25 free fermions in a floor plan of ten rectangles

· · A ·
B C D E
F G H I
· J · ·

The lettered columns are 3, 2, 2 and 2 wide, and the rows, from the top, 2, 1, 1 and 1 high. Spinless fermions fill the lowest 25 levels λₙ of the continuum −∇² in their union, which has hard walls. Bound each level and the total energy. What would spin change?

Bounds are rounded outwards (lower ones down, upper ones up). Gaps and percentages come from the printed bounds.

With area 24, the Li–Yau bound on the sum is 2π×25²/24 ≥ 163.6. Cutting the region into rectangles, and freeing each side that isn't entirely wall, lowers every level. A rectangle's levels are π² times the sum of (half-waves/length)² along x and y:

piece | size | hard on | levels/π²
A | 2×2 | left, right, top | (1/2)² + (1/4)² = 5/16; (1/2)² + (3/4)² = 13/16; 1 + (1/4)² = 17/16; 1 + (3/4)² = 25/16; too high: (1/2)² + (5/4)² = 29/16
BF | 3×2 | left, bottom, top | (1/6)² + (1/2)² = 5/18; (1/2)² + (1/2)² = 1/2; (5/6)² + (1/2)² = 17/18; (1/6)² + 1 = 37/36; (1/2)² + 1 = 5/4; too high: (7/6)² + (1/2)² = 29/18
CGJ | 2×3 | bottom, top | 0 + (1/3)² = 1/9; (1/2)² + (1/3)² = 13/36; 0 + (2/3)² = 4/9; (1/2)² + (2/3)² = 25/36; 0 + 1 = 1; 1 + (1/3)² = 10/9; (1/2)² + 1 = 5/4; 1 + (2/3)² = 13/9; too high: 0 + (4/3)² = 16/9
DH | 2×2 | bottom | 0 + (1/4)² = 1/16; (1/2)² + (1/4)² = 5/16; 0 + (3/4)² = 9/16; (1/2)² + (3/4)² = 13/16; 1 + (1/4)² = 17/16; 0 + (5/4)² = 25/16; 1 + (3/4)² = 25/16; too high: (1/2)² + (5/4)² = 29/16
EI | 2×2 | right, bottom, top | (1/4)² + (1/2)² = 5/16; (3/4)² + (1/2)² = 13/16; (1/4)² + 1 = 17/16; (3/4)² + 1 = 25/16; too high: (5/4)² + (1/2)² = 29/16

Hard partitions raise every level:

piece | size | levels/π²
A | 2×2 | (1/2)² + (1/2)² = 1/2; (1/2)² + 1 = 5/4; 1 + (1/2)² = 5/4; 1 + 1 = 2; too high: (1/2)² + (3/2)² = 5/2
BCDEFGHI | 9×2 | (1/9)² + (1/2)² = 85/324; (2/9)² + (1/2)² = 97/324; (1/3)² + (1/2)² = 13/36; (4/9)² + (1/2)² = 145/324; (5/9)² + (1/2)² = 181/324; (2/3)² + (1/2)² = 25/36; (7/9)² + (1/2)² = 277/324; (1/9)² + 1 = 82/81; (8/9)² + (1/2)² = 337/324; (2/9)² + 1 = 85/81; (1/3)² + 1 = 10/9; (4/9)² + 1 = 97/81; 1 + (1/2)² = 5/4; (5/9)² + 1 = 106/81; (2/3)² + 1 = 13/9; (10/9)² + (1/2)² = 481/324; (7/9)² + 1 = 130/81; (11/9)² + (1/2)² = 565/324; (8/9)² + 1 = 145/81; 1 + 1 = 2; too high: (4/3)² + (1/2)² = 73/36
J | 2×1 | (1/2)² + 1 = 5/4; 1 + 1 = 2; too high: (3/2)² + 1 = 13/4

Crouzeix–Raviart levels μₙ on triangles of diameter at most h give 1/λₙ ≤ 1/μₙ + (0.1893h)² (Liu). This proves λ₂₇ ≥ 18.7, which lets the Lehmann–Goerisch method turn 26 piecewise polynomial Ritz functions into lower bounds. Level by level, there are four lower bounds and two upper ones:

n | ≥ cut | ≥ enclosing 9×5 box | ≥ Liu | ≥ Lehmann | ≤ Ritz | ≤ partitioned
1 | 0.61 | 0.51 | 1.85 | 1.8697 | 1.8698 | 2.59
2 | 1.09 | 0.88 | 2.40 | 2.4236 | 2.4237 | 2.96
3 | 2.74 | 1.49 | 3.28 | 3.3047 | 3.3048 | 3.57
4 | 3.08 | 1.70 | 3.72 | 3.7422 | 3.7423 | 4.42
5 | 3.08 | 2.06 | 4.35 | 4.3833 | 4.3834 | 4.94
6 | 3.08 | 2.34 | 5.16 | 5.1951 | 5.1952 | 5.52
7 | 3.56 | 2.67 | 5.80 | 5.8488 | 5.8489 | 6.86
8 | 4.38 | 3.44 | 6.85 | 6.9106 | 6.9107 | 8.44
9 | 4.93 | 3.52 | 7.22 | 7.2935 | 7.2936 | 10.00
10 | 5.55 | 3.67 | 8.13 | 8.2253 | 8.2255 | 10.27
11 | 6.85 | 4.04 | 9.67 | 9.8153 | 9.8155 | 10.36
12 | 8.01 | 4.62 | 10.09 | 10.2141 | 10.2143 | 10.97
13 | 8.01 | 4.64 | 10.10 | 10.2317 | 10.2319 | 11.82
14 | 8.01 | 4.78 | 10.61 | 10.7559 | 10.7561 | 12.34
15 | 9.32 | 5.50 | 11.22 | 11.3615 | 11.3617 | 12.34
16 | 9.86 | 5.96 | 11.46 | 11.6004 | 11.6006 | 12.34
17 | 10.14 | 6.36 | 12.01 | 12.1595 | 12.1598 | 12.34
18 | 10.48 | 6.43 | 12.39 | 12.5506 | 12.5509 | 12.92
19 | 10.48 | 6.59 | 13.30 | 13.5085 | 13.5088 | 14.26
20 | 10.48 | 6.80 | 13.56 | 13.7432 | 13.7435 | 14.66
21 | 10.96 | 7.41 | 14.32 | 14.5420 | 14.5430 | 15.85
22 | 12.33 | 7.54 | 15.89 | 16.1404 | 16.1422 | 17.22
23 | 12.33 | 7.93 | 16.11 | 16.3629 | 16.3648 | 17.67
24 | 14.25 | 8.19 | 16.78 | 17.0831 | 17.0857 | 19.74
25 | 15.42 | 8.26 | 16.94 | 17.2418 | 17.2495 | 19.74

Below, bracketing sums the cut and partitioned columns, and the finer Liu row and the last row sum theirs. The other rows are separate runs. Rows with a polynomial degree use Lehmann–Goerisch and Ritz, on meshes that are plain or graded towards the re-entrant corners. Liu's totals are compared with the last upper bound.

method | size | total ≥ | total ≤ | gap/upper | time
bracketing | 5 and 3 pieces | 189 | 275 | 31% | –
Liu, h = 0.56 | 534 edges | 205.0 | – | 17% | 0.1 s
Liu, h = 0.14 | 8904 edges | 243.2 | – | 1.3% | 2.0 s
degree 2 | 159 functions | no bound, as Ritz value 26 is 20.62 | 266.2 | – | 10 ms
degree 3 | 379 functions | 236 | 249 | 5.2% | 40 ms
degree 3, graded | 805 functions | 240.6 | 247.6 | 2.8% | 90 ms
degree 5, graded | 3521 functions | 246.507 | 246.527 | 0.0081% | 0.3 s

With spin ½, the 25 particles can share orbitals.

up, down | lower | upper | share of the polarized energy
24, 1 | 231.13 | 231.15 | 94%
23, 2 | 216.47 | 216.49 | 88%
22, 3 | 203.41 | 203.43 | 83%
21, 4 | 191.01 | 191.03 | 77%
20, 5 | 180.86 | 180.87 | 73%
19, 6 | 172.31 | 172.32 | 70%
18, 7 | 164.65 | 164.66 | 67%
17, 8 | 159.01 | 159.02 | 65%
16, 9 | 154.14 | 154.16 | 63%
15, 10 | 150.77 | 150.78 | 61%
14, 11 | 149.22 | 149.23 | 61%
13, 12 | 148.68 | 148.69 | 60%